Order of two Bloch levels at X in a face-centred cubic lattice with space group F4̄3m

A particle in the infinite continuum has H = −∇² + V, with

V = 3 C₁ + 2 C₂
C₁ = cos x cos y cos z
C₂ = sin 3x sin y sin z + cyclic

Lengths are in units of a/2π and energies of (2πħ/a)²/2m, for a cube of side a. Reciprocal vectors G = (h, j, l) have integer entries that are all even or all odd, and |G|² = h² + j² + l².

At Bloch vector k = (1, 0, 0), sector A is even under (x, y, z) → (x, −z, −y) and (−x, −y, z). Sector B is even under (x, −z, −y), and odd under (−x, −y, z). Bound their lowest levels, E_A and E_B, and Δ = E_B − E_A. “+ cyclic” adds the two images, under x → y → z → x, of all the terms before it in its sum.

Bounds are rounded outwards (lower ones down, upper ones up). Percentages, and bounds on Δ for this V, come from the printed numbers.

Term by term V ≥ −(3×1 + 2×3) = −9, and subdividing the cell proves V ≥ v = −6.01.

Sector A has symmetrized waves of kinetic energy 1, 2, 5, …, of which eleven are needed.

function | kinetic energy t | mean square
f₁ = cos x | 1 | 1/2
f₂ = cos y cos z | 2 | 1/4
f₃ = cos x cos 2y + cos x cos 2z | 5 | 1/2
f₄ = cos 2x cos y cos z | 6 | 1/8
f₅ = sin 2x sin y sin z | 6 | 1/8
f₆ = cos x cos 2y cos 2z | 9 | 1/8
f₇ = sin x sin 2y sin 2z | 9 | 1/8
f₈ = sin 2x sin 3y sin z + sin 2x sin y sin 3z | 14 | 1/4
f₉ = sin 3x sin 2y sin 2z | 17 | 1/8
f₁₀ = sin 4x sin y sin z | 18 | 1/8
f₁₁ = sin x sin 4y sin 2z + sin x sin 2y sin 4z | 21 | 1/4

C₁f₁ = (1/2) f₂ + (1/2) f₄
C₂f₁ = (1/2) f₅ + (1/2) f₈ + (1/2) f₁₀
Vf₁ = 1.5 f₂ + 1.5 f₄ + f₅ + f₈ + f₁₀
C₁f₂ = (1/4) f₁ + (1/4) f₃ + (1/4) f₆
C₂f₂ = (1/2) f₇ + (1/4) f₉ + (1/4) f₁₁
Vf₂ = 0.75 f₁ + 0.75 f₃ + 0.75 f₆ + f₇ + 0.5 f₉ + 0.5 f₁₁

So f₁ has energy θ = 1, and squared couplings (after normalization) w₂ = 1.5²/2 = 1.125, w₄ = 1.5²/4 = 0.5625, w₅ = 1²/4 = 0.25, w₈ = 1²/2 = 0.5 and w₁₀ = 1²/4 = 0.25. Orthogonal to f₁ and f₂, H ≥ t + v ≥ 5 − 6.01 = −1.01. So E = −1.45 is a lower bound if the Schur complement of H − E on f₁ and f₂ is nonnegative. Each other function lowers that by at most the product of its couplings over t + v − E, which leaves 1/2 × [[a, b], [b, c]], with
a = 2.45 − 0.8125/1.44 − 0.5/9.44 − 0.25/13.44 ≥ 1.814
c = 1.725 − 0.5625/0.44 − 0.390625/4.44 − 0.0625/12.44 − 0.125/16.44 ≥ 0.345
b = 0.75
As a > 0 and ac ≥ b², E_A ≥ −1.45. From above, f₁ + u f₂ has energy (1 + 1.5 u + u²)/(1 + 0.5 u²), and u = −0.9 gives E_A ≤ 0.33.

Sector B starts at t = 1, 2, 5, …, of which 16 are needed.

function | t | mean square
g₁ = sin x | 1 | 1/2
g₂ = sin x cos 2y + sin x cos 2z | 5 | 1/2
g₃ = cos 2x sin y sin z | 6 | 1/8
g₄ = sin 2x cos y cos z | 6 | 1/8
g₅ = sin 3x | 9 | 1/2
g₆ = cos x sin 2y sin 2z | 9 | 1/8
g₇ = sin x cos 2y cos 2z | 9 | 1/8
g₈ = sin 3y sin z + sin y sin 3z | 10 | 1/2
g₉ = sin 3x cos 2y + sin 3x cos 2z | 13 | 1/2
g₁₀ = cos 2x sin 3y sin z + cos 2x sin y sin 3z | 14 | 1/4
g₁₁ = cos 3x sin 2y sin 2z | 17 | 1/8
g₁₂ = sin 3x cos 2y cos 2z | 17 | 1/8
g₁₃ = cos 4x sin y sin z | 18 | 1/8
g₁₄ = cos x sin 4y sin 2z + cos x sin 2y sin 4z | 21 | 1/4
g₁₅ = cos 3x sin 4y sin 2z + cos 3x sin 2y sin 4z | 29 | 1/4
g₁₆ = cos 5x sin 2y sin 2z | 33 | 1/8

C₁g₁ = (1/2) g₄
C₂g₁ = (1/2) g₃ + (1/2) g₈ − (1/2) g₁₀ − (1/2) g₁₃
Vg₁ = g₃ + 1.5 g₄ + g₈ − g₁₀ − g₁₃
C₁g₄ = (1/8) g₁ + (1/8) g₂ + (1/8) g₅ + (1/8) g₇ + (1/8) g₉ + (1/8) g₁₂
C₂g₄ = (3/8) g₆ − (1/4) g₁₁ + (1/8) g₁₄ − (1/8) g₁₅ − (1/8) g₁₆
Vg₄ = 0.375 g₁ + 0.375 g₂ + 0.375 g₅ + 0.75 g₆ + 0.375 g₇ + 0.375 g₉ − 0.5 g₁₁ + 0.375 g₁₂ + 0.25 g₁₄ − 0.25 g₁₅ − 0.25 g₁₆

Here θ = 1, and w₃ = 1²/4 = 0.25, w₄ = 1.5²/4 = 0.5625, w₈ = 1² = 1, w₁₀ = 1²/2 = 0.5 and w₁₃ = 1²/4 = 0.25. Keeping g₁ and g₄, with E = −4.02 below 2 − 6.01:
a = 5.02 − 0.25/4.01 − 1/8.01 − 0.5/12.01 − 0.25/16.01 ≥ 4.775
c = 2.505 − 0.140625/3.01 − (81/256)/7.01 − 0.140625/11.01 − (25/256)/15.01 − 0.03125/19.01 − 0.03125/27.01 − 0.015625/31.01 ≥ 2.39
b = 0.375
As a > 0 and ac ≥ b², E_B ≥ −4.02. From above, g₁ + u g₄ has energy (1 + 0.75 u + 1.5 u²)/(1 + 0.25 u²), and u = −0.29 gives E_B ≤ 0.89.

So far −4.35 ≤ Δ ≤ 2.34, which leaves the order open. Now let P project on a sector's n functions of least kinetic energy, listed above or not. Ritz's upper bound ignores the rest. Schur's lower bound keeps the couplings to them, but lowers V to −6.01 among them. Aronszajn's lowers W = V + 6.01 ≥ 0 to WP(PWP)⁻¹PW, and also bounds the second level, which Temple's inequality needs.

sector | n | Ritz (upper) | Schur | Aronszajn | Temple | (upper − best lower)/splitting | time
A | 1 | 1.00 | −4.24 | −4.05 | no bound | 847% | 3 ms
A | 3 | 0.26 | −0.81 | −0.68 | no bound | 158% | 2 ms
A | 8 | 0.110 | 0.038 | 0.040 | −0.203 | 12% | 3 ms
A | 18 | 0.0702 | 0.0645 | 0.0646 | 0.0288 | 0.94% | 4 ms
A | 40 | 0.066069 | 0.066005 | 0.066006 | 0.064995 | 0.011% | 6 ms
A | 88 | 0.06601410 | 0.06601398 | 0.06601398 | 0.06601071 | 2.0×10⁻⁵% | 16 ms
B | 1 | 1.00 | −4.02 | −4.02 | no bound | 842% | 3 ms
B | 3 | 1.00 | −0.63 | −0.50 | no bound | 252% | 2 ms
B | 8 | 0.84 | 0.43 | 0.48 | −1.99 | 60% | 3 ms
B | 18 | 0.6670 | 0.6606 | 0.6609 | 0.5330 | 1.0% | 5 ms
B | 40 | 0.66236 | 0.66210 | 0.66211 | 0.65187 | 0.042% | 8 ms
B | 88 | 0.6621403 | 0.6621389 | 0.6621389 | 0.6620413 | 0.00023% | 19 ms

Hence 0.59612480 ≤ Δ ≤ 0.59612632, and A is lower. Among all the levels at this k (uncertified), E_A is band 1 and E_B is band 2.

First-order perturbation theory gives Δ = 0, missing the splitting. Second order gives 1 − 1.125/1 − 0.8125/5 − 0.5/13 − 0.25/17 ≈ −0.3407 for A, which is provably too low, by about 68% of |Δ|. For B it gives 1 − 0.8125/5 − 1/9 − 0.5/13 − 0.25/17 ≈ 0.6732, which is provably too high, by about 1.9% of |Δ|.

By Hellmann–Feynman, ⟨C⟩ is a level's slope in that term's amplitude. Every term has mean 0 in f₁ and g₁. The means in the converged states are uncertified, and the last column is proved.

term | mean in state A | in state B | Δ without the term
C₁ | −0.44 | −0.07 | [−0.136, −0.135]
C₂ | −0.08 | −0.25 | [0.733, 0.734]

Removing C₁ reverses the order.